From DQG towards DQG+T1+T2, one inequality at a time: triplet CCO, (6e, 6o)

The model geometry, chosen for the triplet, is linear, with these bond lengths in Å: C1–C2 1.36; C2–O 1.16. H is the Coulomb Hamiltonian of 6 electrons in the 6 natural orbitals of a ³A₂ CASSCF/cc-pVDZ solution, with 7 inner orbitals (7 a₁) kept full. This finite model is defined by its integrals in double precision, and its lower bounds say nothing about the continuum.

Orbitals (C2v labels; main atomic weights):
1 (b₁), 2 (b₂): π(C2–O); O 2p 65%, C2 2p 32%
3 (b₁), 4 (b₂): mixed π; C1 2p 66%, O 2p 17%
5 (b₁), 6 (b₂): π*(C1–C2, C2–O); C2 2p 46%, C1 2p 26%, non-valence 13%

The determinant Φ with occupations |221100⟩ and unpaired spins up lies at −150.4628 hartree. E is H's lowest triplet eigenvalue, in millihartree (mEh) from there, and −E will be called the correlation energy. Starting from the DQG lower bound, how much does each short violated inequality of type T1 or T2 buy?

Energy bounds are rounded outwards (lower ones down, upper ones up). The gaps and percentages that follow come from the printed numbers.

⟨H⟩ is linear in the one- and two-electron density matrices (the moments), so its minimum under conditions that every state obeys is a lower bound, here certified in interval arithmetic. The minimizing moments are called the optimum. With annihilators a, occupations n = a†a and their total N, ⟨B†B⟩ ≥ 0 for any linear combination B of monomials aa (D), a†a† (Q) or a†a (G). For aaa (T1) or a†aa (T2), the three-electron terms cancel in ⟨B†B + BB†⟩ ≥ 0. With S_z = S = 1, the sum rules are ⟨X(N↑ − 4)⟩ = ⟨X(N↓ − 2)⟩ = ⟨XS₊⟩ = 0 for X = 1 or a†a.

Full CI (99 ³A₂ functions) gives a state Ψ with the leading weights |221100⟩ 0.946, |111111⟩ 0.0089, |021120⟩ 0.0059, |201102⟩ 0.0059, |121110⟩ 0.0043, |211101⟩ 0.0043 and occupations 1.956, 1.956, 1.006, 1.006, 0.039, 0.039. Ψ proves E ≤ −82.190 and is numerically exact, so a lower bound's gap to that is its own slack. DQG gives E ≥ −85.74, a gap of 4.3% of the correlation energy, and DQG+T1+T2 gives E ≥ −82.518 (0.40%, in 5.5 s). Each step below finds a few monomials that expose a violation in the last optimum, imposes the condition on all their combinations (a small block of its matrix), and minimizes again. Progress is given as a share of the way from DQG to DQG+T1+T2. Moments are uncertified, and those of the DQG optimum include the occupations 1.950, 1.950, 1.007, 1.007, 0.043, 0.043.

Step 1. The optimum violates T2 on orbitals 1, 2 [π(C2–O)], 4 [mixed π] and 5, 6 [π*(C1–C2, C2–O)]. Take B₁ = a†₁↑a₆↓a₄↓, B₂ = a†₆↑a₄↓a₁↓ and B₃ = a†₅↑a₄↓a₂↓ (braces are anticommutators).
rounded mean of | Ψ | DQG
{B₁†, B₁} = (1−n₁↑)n₄↓n₆↓ + n₁↑(1−n₄↓)(1−n₆↓) = n₁↑ − n₁↑n₄↓ − n₁↑n₆↓ + n₄↓n₆↓ | 0.9607 | 0.9556
{B₂†, B₂} = n₁↓n₄↓(1−n₆↑) + (1−n₁↓)(1−n₄↓)n₆↑ | 0.0098 | 0.0091
{B₃†, B₃} = n₂↓n₄↓(1−n₅↑) + (1−n₂↓)(1−n₄↓)n₅↑ | 0.0036 | 0.0045
{B₁†, B₂} = [n₄↓ + (1−n₄↓)]a†₆↑a†₆↓a₁↓a₁↑ = a†₆↑a†₆↓a₁↓a₁↑ | −0.0101 | −0.0105
{B₁†, B₃} = [n₄↓ + (1−n₄↓)]a†₅↑a†₆↓a₂↓a₁↑ = a†₅↑a†₆↓a₂↓a₁↑ | −0.0529 | −0.0544
{B₂†, B₃} = −[n₄↓ + (1−n₄↓)]a†₁↓a†₅↑a₆↑a₂↓ = −a†₁↓a†₅↑a₆↑a₂↓ | 0.0020 | 0.0050
For B = B₁ − 7B₂ + 15B₃, the last column gives ⟨B†B + BB†⟩ = 0.9556 + 49×0.0091 + 225×0.0045 + 14×0.0105 − 30×0.0544 − 210×0.0050 = −0.1210, against 0.3853 in Ψ. Then E ≥ −85.73, up by 0.01, and 0.3% of the way.

Step 2. The optimum violates T1 on orbitals 1, 2 [π(C2–O)] and 3, 4 [mixed π]. Take B₁ = a₄↓a₃↑a₁↓, B₂ = a₃↓a₃↑a₂↓ and B₃ = a₄↑a₃↓a₁↓.
rounded mean of | Ψ | after step 1
{B₁†, B₁} = n₁↓n₃↑n₄↓ + (1−n₁↓)(1−n₃↑)(1−n₄↓) = 1 − n₁↓ − n₃↑ − n₄↓ + n₁↓n₃↑ + n₁↓n₄↓ + n₃↑n₄↓ | 0.01015 | 0.01189
{B₂†, B₂} = n₂↓n₃↑n₃↓ + (1−n₂↓)(1−n₃↑)(1−n₃↓) | 0.00800 | 0.00735
{B₃†, B₃} = n₁↓n₃↓n₄↑ + (1−n₁↓)(1−n₃↓)(1−n₄↑) | 0.00048 | 0.00009
{B₁†, B₂} = [n₃↑ + (1−n₃↑)]a†₁↓a†₄↓a₃↓a₂↓ = a†₁↓a†₄↓a₃↓a₂↓ | −0.00840 | −0.00874
{B₁†, B₃} = [n₁↓ + (1−n₁↓)]a†₃↑a†₄↓a₄↑a₃↓ = a†₃↑a†₄↓a₄↑a₃↓ | 0.00072 | −0.00042
{B₂†, B₃} = −[n₃↓ + (1−n₃↓)]a†₂↓a†₃↑a₄↑a₁↓ = −a†₂↓a†₃↑a₄↑a₁↓ | −0.00060 | −0.00085
For B = B₁ + B₂ + 2B₃, the last column gives ⟨B†B + BB†⟩ = 0.01189 + 0.00735 + 4×0.00009 − 2×0.00874 − 4×0.00042 − 4×0.00085 = −0.00296, against 0.00375 in Ψ. Then E ≥ −85.73, with no visible gain.

Step 3. The optimum violates T1 on orbitals 1, 2 [π(C2–O)] and 5, 6 [π*(C1–C2, C2–O)]. Take B₁ = a₆↓a₆↑a₁↑, B₂ = a₆↓a₅↑a₂↑ and B₃ = a₆↑a₅↓a₂↑.
rounded mean of | Ψ | after step 2
{B₁†, B₁} = n₁↑n₆↑n₆↓ + (1−n₁↑)(1−n₆↑)(1−n₆↓) = 1 − n₁↑ − n₆↑ − n₆↓ + n₁↑n₆↑ + n₁↑n₆↓ + n₆↑n₆↓ | 0.01747 | 0.01866
{B₂†, B₂} = n₂↑n₅↑n₆↓ + (1−n₂↑)(1−n₅↑)(1−n₆↓) | 0.01119 | 0.01114
{B₃†, B₃} = n₂↑n₅↓n₆↑ + (1−n₂↑)(1−n₅↓)(1−n₆↑) | 0.00076 | 0.00118
{B₁†, B₂} = [n₆↓ + (1−n₆↓)]a†₁↑a†₆↑a₅↑a₂↑ = a†₁↑a†₆↑a₅↑a₂↑ | −0.01323 | −0.01432
{B₁†, B₃} = −[n₆↑ + (1−n₆↑)]a†₁↑a†₆↓a₅↓a₂↑ = −a†₁↑a†₆↓a₅↓a₂↑ | 0.00212 | 0.00343
{B₂†, B₃} = [n₂↑ + (1−n₂↑)]a†₅↑a†₆↓a₆↑a₅↓ = a†₅↑a†₆↓a₆↑a₅↓ | −0.00150 | −0.00161
For B = B₁ + B₂ − B₃, the last column gives ⟨B†B + BB†⟩ = 0.01866 + 0.01114 + 0.00118 − 2×0.01432 − 2×0.00343 + 2×0.00161 = −0.00130, against 0.00172 in Ψ. Then E ≥ −85.71, up by 0.02, and 0.9% of the way.

Step 4. The optimum violates T1 on orbitals 1 [π(C2–O)], 3 [mixed π] and 5 [π*(C1–C2, C2–O)]. Take B₁ = a₃↓a₁↓a₁↑ and B₂ = a₅↓a₁↓a₁↑.
rounded mean of | Ψ | after step 3
{B₁†, B₁} = n₁↑n₁↓n₃↓ + (1−n₁↑)(1−n₁↓)(1−n₃↓) = 1 − n₁↑ − n₁↓ − n₃↓ + n₁↑n₁↓ + n₁↑n₃↓ + n₁↓n₃↓ | 0.00653 | 0.00781
{B₂†, B₂} = n₁↑n₁↓n₅↓ + (1−n₁↑)(1−n₁↓)(1−n₅↓) | 0.00361 | 0.00344
{B₁†, B₂} = [n₁↑n₁↓ − (1−n₁↑)(1−n₁↓)]a†₃↓a₅↓ = −(1 − n₁↑ − n₁↓)a†₃↓a₅↓ | −0.00442 | −0.00546
In the last column the cross term's size exceeds the Cauchy–Schwarz limit √(0.00781×0.00344) = 0.00518. For B = 2B₁ + 3B₂, ⟨B†B + BB†⟩ = 4×0.00781 + 9×0.00344 − 12×0.00546 = −0.00332, against 0.00557 in Ψ. Then E ≥ −85.71, with no visible gain.

Step 5. The optimum violates T1 on orbitals 1, 2 [π(C2–O)], 3 [mixed π] and 5, 6 [π*(C1–C2, C2–O)]. Take B₁ = a₆↑a₅↓a₂↓, B₂ = a₆↑a₃↓a₂↓, B₃ = a₅↓a₅↑a₁↓ and B₄ = a₅↑a₃↓a₁↓, with {B₁†, B₄} = {B₂†, B₃} = 0.
rounded mean of | Ψ | after step 4
{B₁†, B₁} = n₂↓n₅↓n₆↑ + (1−n₂↓)(1−n₅↓)(1−n₆↑) = 1 − n₂↓ − n₅↓ − n₆↑ + n₂↓n₅↓ + n₂↓n₆↑ + n₅↓n₆↑ | 0.0146 | 0.0160
{B₂†, B₂} = n₂↓n₃↓n₆↑ + (1−n₂↓)(1−n₃↓)(1−n₆↑) | 0.0137 | 0.0126
{B₃†, B₃} = n₁↓n₅↑n₅↓ + (1−n₁↓)(1−n₅↑)(1−n₅↓) | 0.0078 | 0.0081
{B₄†, B₄} = n₁↓n₃↓n₅↑ + (1−n₁↓)(1−n₃↓)(1−n₅↑) | 0.0076 | 0.0078
{B₁†, B₂} = [n₂↓n₆↑ − (1−n₂↓)(1−n₆↑)]a†₅↓a₃↓ = −(1 − n₂↓ − n₆↑)a†₅↓a₃↓ | −0.0013 | −0.0024
{B₁†, B₃} = −[n₅↓ + (1−n₅↓)]a†₂↓a†₆↑a₅↑a₁↓ = −a†₂↓a†₆↑a₅↑a₁↓ | 0.0020 | 0.0048
{B₂†, B₄} = [n₃↓ + (1−n₃↓)]a†₂↓a†₆↑a₅↑a₁↓ = a†₂↓a†₆↑a₅↑a₁↓ | −0.0020 | −0.0048
{B₃†, B₄} = −[n₁↓n₅↑ − (1−n₁↓)(1−n₅↑)]a†₅↓a₃↓ = (1 − n₁↓ − n₅↑)a†₅↓a₃↓ | 0.0061 | 0.0071
For B = B₁ + B₂ − 2B₃ + 2B₄, the last column gives ⟨B†B + BB†⟩ = 0.0160 + 0.0126 + 4×0.0081 + 4×0.0078 − 2×0.0024 − 4×0.0048 − 4×0.0048 − 8×0.0071 = −0.0078, against 0.0225 in Ψ. Then E ≥ −85.70, up by 0.01, and 1.2% of the way.

Step 6. The optimum violates T1 on orbitals 3, 4 [mixed π] and 5, 6 [π*(C1–C2, C2–O)]. Take B₁ = a₆↑a₅↓a₄↑ and B₂ = a₆↑a₄↑a₃↓.
rounded mean of | Ψ | after step 5
{B₁†, B₁} = n₄↑n₅↓n₆↑ + (1−n₄↑)(1−n₅↓)(1−n₆↑) = 1 − n₄↑ − n₅↓ − n₆↑ + n₄↑n₅↓ + n₄↑n₆↑ + n₅↓n₆↑ | 0.00342 | 0.00420
{B₂†, B₂} = n₃↓n₄↑n₆↑ + (1−n₃↓)(1−n₄↑)(1−n₆↑) | 0.00207 | 0.00170
{B₁†, B₂} = −[n₄↑n₆↑ − (1−n₄↑)(1−n₆↑)]a†₅↓a₃↓ = (1 − n₄↑ − n₆↑)a†₅↓a₃↓ | −0.00248 | −0.00287
In the last column the cross term's size exceeds the Cauchy–Schwarz limit √(0.00420×0.00170) = 0.00267. For B = 2B₁ + 3B₂, ⟨B†B + BB†⟩ = 4×0.00420 + 9×0.00170 − 12×0.00287 = −0.00234, against 0.00255 in Ψ. Then E ≥ −85.70, with no visible gain.

Step 7. The optimum violates T1 on orbitals 2 [π(C2–O)], 4 [mixed π] and 6 [π*(C1–C2, C2–O)]. Take B₁ = a₄↓a₂↓a₂↑ and B₂ = a₆↓a₂↓a₂↑.
rounded mean of | Ψ | after step 6
{B₁†, B₁} = n₂↑n₂↓n₄↓ + (1−n₂↑)(1−n₂↓)(1−n₄↓) = 1 − n₂↑ − n₂↓ − n₄↓ + n₂↑n₂↓ + n₂↑n₄↓ + n₂↓n₄↓ | 0.00653 | 0.00791
{B₂†, B₂} = n₂↑n₂↓n₆↓ + (1−n₂↑)(1−n₂↓)(1−n₆↓) | 0.00361 | 0.00346
{B₁†, B₂} = [n₂↑n₂↓ − (1−n₂↑)(1−n₂↓)]a†₄↓a₆↓ = −(1 − n₂↑ − n₂↓)a†₄↓a₆↓ | −0.00442 | −0.00543
In the last column the cross term's size exceeds the Cauchy–Schwarz limit √(0.00791×0.00346) = 0.00523. For B = 2B₁ + 3B₂, ⟨B†B + BB†⟩ = 4×0.00791 + 9×0.00346 − 12×0.00543 = −0.00238, against 0.00557 in Ψ. Then E ≥ −85.70, with no visible gain.

Step 8. The optimum violates T1 on orbitals 1, 2 [π(C2–O)], 3, 4 [mixed π] and 5, 6 [π*(C1–C2, C2–O)]. Take B₁ = a₆↓a₁↓a₁↑, B₂ = a₄↓a₁↓a₁↑, B₃ = a₃↓a₂↓a₁↑ and B₄ = a₅↓a₂↓a₁↑.
rounded mean of | Ψ | after step 7
{B₁†, B₁} = n₁↑n₁↓n₆↓ + (1−n₁↑)(1−n₁↓)(1−n₆↓) = 1 − n₁↑ − n₁↓ − n₆↓ + n₁↑n₁↓ + n₁↑n₆↓ + n₁↓n₆↓ | 0.01667 | 0.01846
{B₂†, B₂} = n₁↑n₁↓n₄↓ + (1−n₁↑)(1−n₁↓)(1−n₄↓) | 0.01666 | 0.01820
{B₃†, B₃} = n₁↑n₂↓n₃↓ + (1−n₁↑)(1−n₂↓)(1−n₃↓) | 0.01066 | 0.01147
{B₄†, B₄} = n₁↑n₂↓n₅↓ + (1−n₁↑)(1−n₂↓)(1−n₅↓) | 0.00900 | 0.00904
{B₁†, B₂} = [n₁↑n₁↓ − (1−n₁↑)(1−n₁↓)]a†₆↓a₄↓ = −(1 − n₁↑ − n₁↓)a†₆↓a₄↓ | 0.00496 | 0.00468
{B₁†, B₃} = [n₁↑ + (1−n₁↑)]a†₁↓a†₆↓a₃↓a₂↓ = a†₁↓a†₆↓a₃↓a₂↓ | −0.00695 | −0.00726
{B₁†, B₄} = [n₁↑ + (1−n₁↑)]a†₁↓a†₆↓a₅↓a₂↓ = a†₁↓a†₆↓a₅↓a₂↓ | −0.00958 | −0.01067
{B₂†, B₃} = [n₁↑ + (1−n₁↑)]a†₁↓a†₄↓a₃↓a₂↓ = a†₁↓a†₄↓a₃↓a₂↓ | −0.00840 | −0.00889
{B₂†, B₄} = [n₁↑ + (1−n₁↑)]a†₁↓a†₄↓a₅↓a₂↓ = a†₁↓a†₄↓a₅↓a₂↓ | −0.00695 | −0.00724
{B₃†, B₄} = [n₁↑n₂↓ − (1−n₁↑)(1−n₂↓)]a†₃↓a₅↓ = −(1 − n₁↑ − n₂↓)a†₃↓a₅↓ | 0.00273 | 0.00182
For B = B₁ + B₂ + B₃ + 2B₄, the last column gives ⟨B†B + BB†⟩ = 0.01846 + 0.01820 + 0.01147 + 4×0.00904 + 2×0.00468 − 2×0.00726 − 4×0.01067 − 2×0.00889 − 4×0.00724 + 4×0.00182 = −0.00301, against 0.00401 in Ψ. Then E ≥ −85.68, up by 0.02, and 1.9% of the way.

Some later steps, taken in the same way:
step | type | the block's lowest eigenvalue | E ≥ | of the way | gap over −E
10 | T2 | −0.00065 | −85.67 | 2.2% | 4.2%
15 | T1 | −0.00013 | −85.64 | 3.1% | 4.2%
20 | T1 | −0.00018 | −85.63 | 3.4% | 4.2%
30 | T1 | −0.000085 | −85.60 | 4.3% | 4.1%
40 | T1 | −0.000018 | −85.59 | 4.7% | 4.1%

At step 10, withdrawing the block of step 1, 2, 3, 4, 5, 6, 7 or 8 would cost under 0.01, under 0.01, 0.01, under 0.01, under 0.01, under 0.01, under 0.01 or 0.02 mEh. After step 40, the whole matrices still have an eigenvalue of −0.0028 in T1 and −0.0042 in T2.